Zero-point energy of HBeCl with the exact kinetic energy

In HBeCl, let ρ₁ and ρ₂ be the vectors from the central Be to H and Cl, in units of 1.322 and 1.806 Å, and θ the angle between them. Put uᵢ = 1/|ρᵢ|, zᵢ = 1 − uᵢ and d = cos θ + 1. With the commonest isotopes and the centre of mass removed, in cm⁻¹,

H = −9.571∇₁² − 0.1478∇₂² − (1.035∇₁ + 0.7573∇₂)² + V₁ + V₂ + (9.571u₁² + 0.1478u₂²)(1040d + 1150d²) + W,
V₁ = 112000z₁² + 30000z₁³ + 10000z₁⁶,
V₂ = 249000z₂² − 273000z₂³ + 7000000z₂⁶,
W = 1600z₁z₂.

The potential was fitted to B3LYP/def2-TZVPP gradients near equilibrium, except for the sixth powers, which were added to keep each Vᵢ above most of its quadratic term. The rounded numbers define H. Bound the lowest of its levels E₀ ≤ E₁ ≤ … with zero angular momentum. All claims are about this model, not about experiment.

Bounds, including any figure marked "at least", are rounded outwards (lower ones down, upper ones up), and the coefficients of inequalities in the safe direction. Gaps and percentages come from the printed bounds.

Three steps lead to a solvable operator below H. The term with the sum of gradients is the central Be atom's kinetic energy, which is nonnegative and is dropped. By Sturm's theorem V₁ ≥ 91000z₁² and V₂ ≥ 205000z₂². And completing squares, 1600z₁z₂ ≥ −230z₁² − 2790z₂².

At zero angular momentum ψ depends only on the lengths ρᵢ and on c = cos θ, and on ρ₁ρ₂ψ each −∇ᵢ² acts as −∂²/∂ρᵢ² + uᵢ²L², with L² = −∂_c(1 − c²)∂_c. What is left therefore separates, since both bonds see the same angular operator L² + 1040d + 1150d². Its lowest levels λ are at least 46.15 and 142.29, as found in Legendre polynomials with the potential among high degrees replaced by its minimum.

Each bond is then a Kratzer problem k(−∂²/∂ρ² + λu²) + Dz², with levels D(1 − g/n²) for g = D/k and n = v + ½ + √(g + λ + ¼), v = 0, 1, …. For Be–H, k = 9.571 and D = 91000 − 230 = 90770, so g ≈ 9483.86 and the lowest has n − √g ≈ 0.737939 and an energy of at least 1360.14. For Be–Cl, k = 0.1478 and D = 205000 − 2790 = 202210, so g ≈ 1368130 and the lowest has n − √g ≈ 0.519834 and an energy of at least 179.61. Adding the two bonds' energies at the same λ, for quanta (v₁, v₂, angular), gives E₀ ≥ 1539.75 from (0, 0, 0), E₁ ≥ 1884.6 from (0, 1, 0), E₂ ≥ 2228.57 from (0, 2, 0) and E₃ ≥ 2442.37 from (0, 0, 1) (100 ms).

That bound on E₀ is 468 under the best upper bound below, or 23% of E₀. In the best trial state below (uncertified), the central atom's kinetic energy accounts for 268 of it, the lowered stretching curves for 140 and the cross terms for 3; the other 57 is gained by relaxing the state.

Temple's inequality needs a bound on E₁ above E₀ ≈ 2008.0, and 1884.6 is below it. Call the separable operator H₀. The levels of H₀ + t(H − H₀) rise with t, so a lower bound at one t holds at all larger t, and for H. If at some t a level's Ritz value is under the known bound on the next, Lehmann's method bounds that level and all lower ones from below. Starting from the separable state (0, 2, 0), with 520 functions (25 s):

t | known | Ritz value of the level beneath, at this t | new bounds
0.28 | E₂ ≥ 2228.57 | 2197.3 | E₁ ≥ 2197.3

Now take ρ₁^103.3 exp(−103ρ₁) ρ₂^588.8 exp(−588ρ₂) (1 − cos θ)^40 times a polynomial in ρ₁, ρ₂ and cos θ. All integrals are rational multiples of its norm (3.3 s). The Ritz energy ε is an upper bound, and with E₁ ≥ 2197.3 and the variance σ², Temple's lower bound is ε − σ²/(2197.3 − ε), provided that the denominator is positive.

degree | functions | ε | σ² | Temple's bound | gap/E₀
0 | 1 | 2022 | 38580 | 1801 | 11%
2 | 10 | 2008.4 | 1762 | 1999.0 | 0.47%
4 | 35 | 2008.01 | 67.64 | 2007.65 | 0.018%
6 | 84 | 2007.9999 | 1.734 | 2007.9907 | 0.00046%
8 | 165 | 2007.99973 | 0.04010 | 2007.99951 | 1.1×10⁻⁵%
10 | 286 | 2007.99973 | 0.001013 | 2007.99971 | 1.0×10⁻⁶%

So 2007.99971 ≤ E₀ ≤ 2007.99973 for HBeCl. The harmonic frequencies of this H are 2197.39, 807.83, 511.28 and 511.28, and half their sum, 2013.89, is too high by at least 5.8. The best state has ⟨z₁⟩ = 0.0120, ⟨z₂⟩ = 0.00314 and ⟨d⟩ = 0.024, uncertified.

Gaps and ratios use the printed bounds unless stated. Intermediate decimals and uncertified values are each rounded from full precision. The final lower bound is the row of degree 10.